Bottom of the lowest band, from local energies, in a base-centred orthorhombic lattice with space group Cmcm

A particle in the infinite continuum has H = −∇² + V, where

V = −4 C₁ + 2.5 C₂
C₁ = cos x cos y
C₂ = cos x sin y sin z

The coordinates are the phases bᵢ·r of the conventional cell's reciprocal basis, so ∇² = ∂x² + 1.5∂y² + 2∂z², with energies in units of ħ²b₁²/2m. Reciprocal vectors G = (h, j, l) have integer entries with h + j even, and |G|² = h² + 1.5j² + 2l². Bound the least energy E₀, which is measured from V's mean.

Bounds are rounded outwards (lower ones down, upper ones up). Percentages come from the printed numbers.

Term by term V ≥ −(4×1 + 2.5×1) = −6.5, and subdividing the cell proves V ≥ v = −4.72. To improve on E₀ ≥ −4.72, write H = (∇ + ∇S)†·(∇ + ∇S) + ε, with S real and periodic. Here ε = V + ∇²S − |∇S|² is the local energy of exp(−S). The first term is nonnegative and annihilates exp(−S), so min ε ≤ E₀ ≤ max ε (Barta).

Build S from C₁ and C₂. Each symmetrized wave C below has −∇²C = tC, so its coefficient in ∇Cᵢ·∇Cⱼ is that in CᵢCⱼ times (tᵢ + tⱼ − t)/2.

wave | t | size at most
C₁ | 2.5 | 1
C₂ | 4.5 | 1
C₃ = cos 2x | 4 | 1
C₄ = cos 2y | 6 | 1
C₅ = sin 2y sin z | 8 | 1
C₆ = cos 2z | 8 | 1
C₇ = cos 2x cos 2y | 10 | 1
C₈ = cos 2x sin 2y sin z | 12 | 1
C₉ = cos 2x cos 2z | 12 | 1
C₁₀ = cos 2y cos 2z | 14 | 1
C₁₁ = cos 2x cos 2y cos 2z | 18 | 1

C₁² = 1/4 + (1/4) C₃ + (1/4) C₄ + (1/4) C₇, so |∇C₁|² = 5/8 + (1/8) C₃ − (1/8) C₄ − (5/8) C₇
C₁C₂ = (1/4) C₅ + (1/4) C₈, so ∇C₁·∇C₂ = −(1/8) C₅ − (5/8) C₈
C₂² = 1/8 + (1/8) C₃ − (1/8) C₄ − (1/8) C₆ − (1/8) C₇ − (1/8) C₉ + (1/8) C₁₀ + (1/8) C₁₁, so |∇C₂|² = 9/16 + (5/16) C₃ − (3/16) C₄ − (1/16) C₆ + (1/16) C₇ + (3/16) C₉ − (5/16) C₁₀ − (9/16) C₁₁

For S = s₁C₁ + s₂C₂, ε has mean −0.625 s₁² − 0.5625 s₂², and its terms include C₁ times −4 − 2.5 s₁ and C₂ times 2.5 − 4.5 s₂.

The coefficients −1.6 and 5/9 would make ∇²S cancel V. Tuned for a term-by-term estimate, S = −0.56 C₁ + 0.55 C₂ gives
ε = −0.36615625 − 2.6 C₁ + 0.025 C₂ − 0.13373125 C₃ + 0.09591875 C₄ − 0.077 C₅ + 0.01890625 C₆ + 0.17709375 C₇ − 0.385 C₈ − 0.05671875 C₉ + 0.09453125 C₁₀ + 0.17015625 C₁₁.
The waves add up to at most 3.835 in size, so E₀ ≥ −4.21.

Tuned for the true minimum, S = −0.9 C₁ + 0.39 C₂ gives
ε = −0.59180625 − 1.75 C₁ + 0.745 C₂ − 0.14878125 C₃ + 0.12976875 C₄ − 0.08775 C₅ + 0.00950625 C₆ + 0.49674375 C₇ − 0.43875 C₈ − 0.02851875 C₉ + 0.04753125 C₁₀ + 0.08555625 C₁₁.
At (0, 0, π/2), ε ≈ −1.98, and subdivision proves −2.08 ≤ ε ≤ 2.0 everywhere.

Since min ε is concave in S, it can be maximized numerically, and then proved by subdivision. The listed waves join S in order of their terms' sizes in the last ε above. The shortfall is measured from the upper end of −1.4492 ≤ E₀ ≤ −1.4491, which Ritz's method and a Schur complement give in 699 fully symmetric functions (the ground state is positive, so it has that symmetry).

waves in S | rounded coefficients of C₁, C₂ | E₀ ≥ | relative shortfall | time
C₁ and C₂ | −0.90, 0.39 | −2.080 | 44% | 93 ms
+ C₇, C₈ | −1.1, 0.44 | −1.894 | 31% | 0.2 s
+ C₃, C₄, C₅ | −1.1, 0.46 | −1.691 | 17% | 1.2 s
+ C₆, C₉, C₁₀, C₁₁ | −1.2, 0.48 | −1.611 | 11% | 0.5 s
+ 11 more from the previous row's ε | −1.3, 0.51 | −1.507 | 4.0% | 1.0 s
+ 22 more from the previous row's ε | −1.4, 0.53 | −1.465 | 1.1% | 2.0 s

Add one wave to C₁ and C₂ and optimize again, for six of the nine others. C₃ with a rounded coefficient of −0.042 gives E₀ ≥ −1.929 (removing 24% of the shortfall), C₄ with 0.038 gives −2.003 (12%), C₅ with −0.031 gives −2.042 (6.0%), C₇ with 0.024 gives −2.020 (9.5%) and C₈ with −0.017 gives −2.059 (3.3%). C₁₁ removes little or nothing.

Second-order perturbation theory gives −4²×(1/4)/2.5 − 2.5²×(1/8)/4.5 ≈ −1.774, which is provably too low, by about 22% of |E₀|.